Bounds on the pair-binding energy of an 11-site piece of the triangular lattice in the attractive Hubbard model

The sites, with one orbital each, lie on a triangular grid:

 1   2   3
   4   5   6   7
             8   9  10
                  11

The 17 nearest-neighbour bonds are 1–2–3, 4–5–…–11, 1–4, 2–4, 2–5, 3–5, 3–6, 6–8, 7–9 and 9–11. The Hamiltonian is H = −t Σ hᵢⱼ + U Σ nᵢ↑nᵢ↓, where hᵢⱼ = Σσ (c†ᵢσ cⱼσ + h.c.) hops along a bond. Here t = 1 and U = −6, so energies are in units of t.

E(N) is the lowest energy of this finite lattice model with N electrons and any spin. We bound Δ = E(10) + E(8) − 2E(9).

Bounds are rounded outwards (lower ones down, upper ones up). Differences and percentages come from the printed numbers.

The one-electron levels are −3.3484, −2.7033, −1.6215, −0.7833, 0.4564, 0.7281, 1 (twice), 1.5112, 1.6123 and 2.1484, so nine free electrons leave an open shell, with one in the orbital at 0.4564. Site by site, the frontier orbital is (0.37, 0.35, 0.47, −0.52, −0.48, −0.09, 0.02, 0.02, 0.05, −0.04, −0.04) at 0.4564.

energy | N = 8 | N = 9 | N = 10 | second difference
free electrons | −16.9130 | −16.4566 | −16.0002 | 0.0000
least interaction energy | −24 | −24 | −30 | −6
best determinant found (upper bounds) | −28.457 | −30.176 | −34.285 | −2.390
Lanczos vector (upper bounds) | −30.746 | −32.199 | −36.353 | −2.701

The Lanczos vectors have spins 0, 1/2 and 0. To prove Δ < 0, a lower bound on E(9) must exceed the mean of its neighbours' upper bounds, −33.5495. For each N we minimize ⟨H⟩ over moments for which ⟨A†B⟩ is a positive semidefinite matrix and ⟨A†(Σnᵢ − N)⟩ = 0, averaging over the four permutations of the sites that preserve H, and verify the dual solution in interval arithmetic. For N = 9 every multiplet has a member with total Sᶻ = ½, so that is fixed too. Rung 0 draws A and B from 1, cᵢσ, nᵢ, nᵢ↑nᵢ↓, cᵢ↑cᵢ↓ and the spins Sᵢ, and each later rung adds a family, all together with adjoints, spin-rotated images and i ↔ j.

rung | added | most moments | seconds | E(8) ≥ | E(9) ≥ | E(10) ≥ | Δ ≥ | Δ ≤
0 | – | 515 | 0.5 | −40.914 | −40.457 | −46.001 | −22.517 | 13.815
1 | nᵢ↓cᵢ↑ on the 11 sites | 739 | 0.9 | −31.753 | −34.016 | −37.910 | −5.265 | 0.933
2 | c†ⱼ↓cᵢ↑cᵢ↓ on the 17 bonds | 2052 | 8.5 | −31.589 | −33.544 | −37.611 | −4.802 | −0.011
3 | nᵢcⱼ↑ on the 17 bonds | 4117 | 38 | −31.008 | −32.877 | −36.708 | −3.318 | −1.345

Rung 2 is the first to prove Δ < 0, so no chemical potential makes N = 9 the ground state. Moving one electron between two separate copies that hold 9 each lowers their total energy by 1.345 to 3.318. The last brackets on the three energies are 0.262, 0.678 and 0.355 wide, which makes that on Δ 1.973 wide, or 73% of the trial states' |Δ|.

Rung 2 gives these bounds when it is told less about the sector. With only the mean number fixed, it admits an equal mixture of 8 and 10 electrons, so no list of operators could prove Δ < 0.

rung 2 with | E(8) ≥ | E(9) ≥ | E(10) ≥ | Δ ≥ | Δ ≤
no condition on Sᶻ | −31.589 | −34.710 | −37.611 | −4.802 | 2.321
only ⟨Σnᵢ⟩ = N | −31.592 | −34.715 | −37.612 | −4.806 | 2.331

These are some of the last rung's uncertified moments, with the symmetry-averaged trial states' in brackets.

moment | N = 8 | N = 9 | N = 10
⟨n₁⟩ | 0.858 (0.856) | 1.056 (1.231) | 1.226 (1.366)
⟨n₂⟩ | 0.588 (0.546) | 0.698 (0.704) | 0.737 (0.703)
⟨n₃⟩ | 0.776 (0.860) | 0.865 (0.661) | 1.043 (1.122)
⟨n₄⟩ | 0.702 (0.721) | 0.790 (0.663) | 0.971 (0.996)
⟨n₅⟩ | 0.648 (0.668) | 0.719 (0.675) | 0.844 (0.901)
⟨n₆⟩ | 0.772 (0.623) | 1.003 (1.194) | 0.952 (0.875)
⟨n₇⟩ | 0.698 (0.762) | 0.664 (0.643) | 0.767 (0.804)
Σ⟨nᵢ↑nᵢ↓⟩ | 3.089 (3.073) | 3.398 (3.312) | 4.187 (4.180)

Around other electron numbers, rung 2 gives:

N | E(N) ≥ | E(N) ≤ | Δ ≥ | trial Δ | Δ ≤
5 | −20.452 | −19.545 | – | – | –
6 | −24.886 | −24.220 | 0.606 | 2.497 | 3.829
7 | −27.382 | −26.398 | −3.679 | −2.170 | −0.202
8 | −31.589 | −30.746 | 0.566 | 2.895 | 4.581
9 | −33.544 | −32.199 | −4.802 | −2.701 | −0.011
10 | −37.611 | −36.353 | −0.033 | 2.879 | 5.395
11 | −39.195 | −37.628 | −5.307 | −2.857 | 0.277
12 | −42.952 | −41.760 | −0.137 | 3.009 | 5.393
13 | −44.462 | −42.883 | – | – | –